Barta bounds for the 2pσ level of LiH³⁺ at R = 4

An electron in ℝ³ has H = −½Δ − 3/r_A − 1/r_B in atomic units, with A and B fixed 4 apart. With ξ = (r_A+r_B)/4 and η = (r_B−r_A)/4, 2pσ is f(ξ)g(η), where f has no node and g has one node. We enclose its energy E without any integral.

Bounds are rounded outwards (lower ones down, upper ones up). Gaps come from the printed bounds.

For E = −(1/8)p², 2r_Ar_B(H−E) acts on fg as the sum of
X = −(ξ²−1)∂² − 2ξ∂ + p²(ξ²−1) − 16ξ and Y = −(1−η²)∂² + 2η∂ + p²(1−η²) − 8η.
X's lowest eigenvalue α and Y's second β grow with p and cancel at 2pσ, so α + β ≥ 0 at some p proves E ≥ −(1/8)p². Barta's inequality, applied between the nodes, keeps them within the ranges of Xf/f and Yg/g for trial functions with the right numbers of nodes. These ratios have poles unless Xf and Yg vanish at the nodes.

From below, take p = 3.47, t = (ξ−1)/(ξ+1) in [0,1), and f = (ξ+1)^(1.306) e^(−3.47ξ)h(t). Then Xf/f has the term (6.94×2.306 − 16)ξ ≥ 0.00364, and the rest is −10.3696 − 1.7056t − [t(1−t)²h″ + (1 − 13.268t − 1.612t²)h′]/h. Put h = exp(∫v dt) with v = 0.127. That makes the rest
−10.4966 − 0.0367t + 0.2370t² − 0.0161t³,
whose turning and end values are −10.4966 at t = 0, −10.4981 at 0.08 and −10.3125 at 1. Adding the ξ term's 0.00364, α ≥ −10.495.
Put g = (η−0.842)exp(∫v dη) with v = ℓ + (η−0.842)(1.01 − 1.031η + 0.217η²), where ℓ ≈ 2.8931 has the least degree that makes Yg vanish at 0.842. Then Yg/g = 12.0409 − 8η − 12.0409η² − (1−η²)(6.0507 + 5.2453η − 0.7802η² − 3.6724η³ + 2.2882η⁴ − 0.5268η⁵ + 0.0471η⁶) + 2η(2.0427 + 1.8781η − 1.2137η² + 0.217η³) − (−4.8520 − 7.8482η − 1.586η² + 2.062η³ − 0.434η⁴), the last bracket coming from differentiating the factor (η−0.842). That is
10.8422 − 1.3117η + 0.1322η² + 4.4283η³ − 2.2004η⁴ − 3.1457η⁵ + 2.2411η⁶ − 0.5268η⁷ + 0.0471η⁸,
whose turning and end values are 11.6180 at η = −1, 10.5413 at −0.79, 11.1206 at −0.32, 10.5412 at 0.38, 10.6977 at 0.80 and 10.5064 at 1. So β ≥ 10.506, α + β ≥ 0.011, and E ≥ −(1/8)(3.47)² ≥ −1.506. Here and below, coefficients are shown rounded, but each step and value uses the exact ones.

From above, take p = 3.425, and f = (ξ+1)^(1.335) e^(−3.425ξ)h(t). Then Xf/f has the term (6.85×2.335 − 16)ξ ≤ −0.00525, and the rest is −10.4798 − 1.7822t − [t(1−t)²h″ + (1 − 13.03t − 1.67t²)h′]/h. Put h = exp(∫v dt) with v = 0.121. That makes the rest
−10.6008 − 0.2202t + 0.2314t² − 0.0146t³,
whose turning and end values are −10.6008 at t = 0, −10.6549 at 0.50 and −10.6043 at 1. Adding the ξ term's −0.00525, α ≤ −10.606.
Put g = (η−0.842)exp(∫v dη) with v = ℓ + (η−0.842)(0.735 − 0.794η + 0.446η²), where ℓ ≈ 2.8931 has the least degree that makes Yg vanish at 0.842. Then Yg/g = 11.7306 − 8η − 11.7306η² − (1−η²)(6.5757 + 4.0450η − 2.0117η² − 1.2544η³ + 2.6198η⁴ − 1.0432η⁵ + 0.1989η⁶) + 2η(2.2742 + 1.4035η − 1.1695η² + 0.446η³) − (−5.4020 − 7.3742η − 0.578η² + 1.588η³ − 0.892η⁴)
= 10.5569 − 0.1222η + 0.2419η² + 1.3723η³ − 2.8474η⁴ − 0.2111η⁵ + 2.4209η⁶ − 1.0432η⁷ + 0.1989η⁸,
whose turning and end values are 10.5755 at η = −1, 9.8907 at −0.82, 10.5759 at −0.19, 10.5472 at 0.14, 10.5737 at 0.51, 10.5222 at 0.87 and 10.5667 at 1. So β ≤ 10.576, α + β ≤ −0.03, and E ≤ −(1/8)(3.425)² ≤ −1.466.

At p = 3.47, α's floor −10.495 becomes −12.08 without the coefficient 0.127. At p = 3.47, β's floor 10.506 becomes 5.94 with the node 0.842 at 0.792, 5.84 with the node 0.842 at 0.892, 7.89 without the coefficient 1.01, 7.81 without the coefficient −1.031 and 10.43 without the coefficient 0.217. Without (ξ+1)^(1.306), Xf/f would fall like −9.06ξ and give no bound.

Tuning p, the nodes and the polynomials in the two exponents, of the listed degrees in t and η, gives these bounds on E. It starts from a fit to the finite-difference results below. The slack is how far the floors lie under α and β at the true p.
degrees | lower | upper | gap/(−E) | slack under α, β | time
0, 1 | −4.10 | −1.38 | 184% | 2, 5 | 30 ms
0, 2 | −1.84 | −1.42 | 28% | 2, 1 | 80 ms
1, 3 | −1.506 | −1.455 | 3.4% | 0.001, 0.2 | 80 ms
1, 4 | −1.500 | −1.470 | 2.0% | 0.001, 0.2 | 90 ms
2, 5 | −1.492 | −1.471 | 1.4% | 0.0001, 0.09 | 0.1 s
3, 7 | −1.4819 | −1.4789 | 0.20% | <10⁻⁶, 0.01 | 0.1 s
4, 9 | −1.48031 | −1.47996 | 0.024% | <10⁻⁶, 0.002 | 0.1 s

Finite differences, uncertified, give E ≈ −1.48012 and α = −β ≈ −10.58, with g vanishing at η ≈ 0.842.